One electron on the bare nuclei of H₃FOSi (SMILES O[SiH2]F)

The 6 nuclei of H₃FOSi are fixed by this idealized Z-matrix, in bohr and degrees:
O1
Si2 O1 3.15
F3 Si2 3.05 O1 106
H4 O1 1.85 Si2 113 F3 0
H5 Si2 2.8 O1 110 H4 −120
H6 Si2 2.8 O1 110 H4 120
One nonrelativistic electron in ℝ³ has H = −½Δ − Σ Zᵢ/rᵢ in atomic units. We enclose the deepest levels of this ion, H₃FOSi³³⁺.

Bounds are rounded outwards (lower ones down, upper ones up). Percentages come from the printed numbers.

Near a nucleus Z, the other 5 attract by Φ + U₁ + U₂ + …, where the multipole Uₗ has the angular mean square (Mₗrˡ)²/(2l+1), so M₁ is the field. Its 1s level should be near e = −Z²/2 − Φ. Distances are shown rounded, but all sums use them unrounded.
O1: Φ = 14/3.15 + 9/4.95 + 1/1.85 + 2×1/4.88 ≈ 7.212, so e ≈ −39.212. The fields, 1.4 from Si2, 0.37 from F3, 0.29 from H4, 0.042 from H5 and 1 more, combine to M₁ = 1.73; M₂ = 0.472 and M₃ = 0.196.
Si2: Φ = 8/3.15 + 9/3.05 + 1/4.23 + 2×1/2.8 ≈ 6.441, so e ≈ −104.441. The fields, 0.97 from F3, 0.81 from O1, 0.13 from H5, 0.13 from H6 and 1 more, combine to M₁ = 0.973; M₂ = 0.272 and M₃ = 0.172.
F3: Φ = 8/4.95 + 14/3.05 + 1/4.87 + 2×1/4.82 ≈ 6.826, so e ≈ −47.326. The fields, 1.5 from Si2, 0.33 from O1, 0.043 from H5, 0.043 from H6 and 1 more, combine to M₁ = 1.87; M₂ = 0.535 and M₃ = 0.163.

Cutting space into disjoint balls and their exterior, with Neumann conditions, lowers every level. For a nucleus alone in a ball of radius d, the slopes of hydrogen's regular s and p solutions at Zd give floors, in units of Z²: Si (d = 0.9) has its first two levels above −0.501×196 and −0.129×196; F (d = 1.2) has its first two levels above −0.501×81 and −0.136×81; O (d = 1) has its first two levels above −0.501×64 and −0.159×64; H (d = 0.6) has no level under −2.557. In Si2's ball the others attract by at most Σ Z/(distance − 0.9) ≈ 8/2.25 + 9/2.15 + 1/3.33 + 2×1/1.9, which rounds up to 9.1. The exterior's potential is harmonic, so it is lowest on some ball's surface. For each ball, here are that attraction, the floors under its first two levels, and the floor under the potential on its surface.
ball | others | first | second | surface
O1 | 10.5 | −42.6 | −20.7 | −18.5
Si2 | 9.1 | −107.3 | −34.4 | −24.7
F3 | 10.6 | −51.2 | −21.7 | −18.1
H4 (the worst H) | 12.8 | −15.4 | – | −14.5
So at most 3 levels lie under ρ = −34.4, set by Si2's second level, and the ground energy is at least −107.3, against −578 for the united atom.

With that count, Temple's lower bound lies about σ²/(−34.4 − e) under the energy of a trial function with variance σ². A plain 1s has σ² ≈ M₁²/Z² + 9M₂²/2Z⁴ + 45M₃²/Z⁶. The factor 1 + Σ Uₗ(1/(lZ²) + r/((l+1)Z)), over l ≤ L, cancels those multipoles and gains about 9M₁²/4Z⁴ + 15M₂²/2Z⁶ + 525M₃²/8Z⁸.
O1: σ² ≈ 1.73²/64 + 0.472²/910 + 0.196²/5825 ≈ 0.047, and with every remainder bounded it is at most 0.047, costing 0.047/4.81 = 0.0098. Polarizing gains 0.0016 + 6.4×10⁻⁶ + 1.5×10⁻⁷, and leaves σ² ≤ 0.00036, 3.1×10⁻⁵, 2.2×10⁻⁵ for L = 1, 2, 3.
Si2: σ² ≈ 0.973²/196 + 0.272²/8537 + 0.172²/167323 ≈ 0.0048, and with every remainder bounded it is at most 0.0049, costing 0.0049/70.0 = 7.0×10⁻⁵. Polarizing gains 5.5×10⁻⁵ + 7.4×10⁻⁸ + 1.3×10⁻⁹, and leaves σ² ≤ 9.0×10⁻⁶, 2.1×10⁻⁷, 2.4×10⁻⁸ for L = 1, 2, 3.
F3: σ² ≈ 1.87²/81 + 0.535²/1458 + 0.163²/11810 ≈ 0.043, and with every remainder bounded it is at most 0.044, costing 0.044/12.9 = 0.0034. Polarizing gains 0.0012 + 4.0×10⁻⁶ + 4.1×10⁻⁸, and leaves σ² ≤ 0.00027, 1.5×10⁻⁵, 1.1×10⁻⁵ for L = 1, 2, 3.

Lehmann's method treats the 3 functions together: if (H−λ)(H−ρ) is negative on the span of m of them, m levels lie between λ and ρ. Terms between sites are bounded by Cauchy–Schwarz. This and Ritz's upper bounds take 0.3 s of interval arithmetic. The table has each level's enclosure without polarization, its widths before rounding as L grows, and the best enclosure.
level | near | L=0 | widths at L=1, 2, 3 | best | width/Φ
1 | Si2 | [−104.441224, −104.441154] | 1×10⁻⁷, 3×10⁻⁹, 3×10⁻¹⁰ | [−104.441209976, −104.441209975] | 2×10⁻⁸%
2 | F3 | [−47.3292, −47.3258] | 2×10⁻⁵, 1×10⁻⁶, 7×10⁻⁷ | [−47.3270132, −47.3270124] | 1×10⁻⁵%
3 | O1 | [−39.2223, −39.2124] | 7×10⁻⁵, 6×10⁻⁶, 4×10⁻⁶ | [−39.214116, −39.214111] | 7×10⁻⁵%

To more digits O1's e is in [−39.2124638, −39.2124637], so level 3 lies between 0.00164 and 0.00166 below it. The balls' −107.3 was 2.7% too low.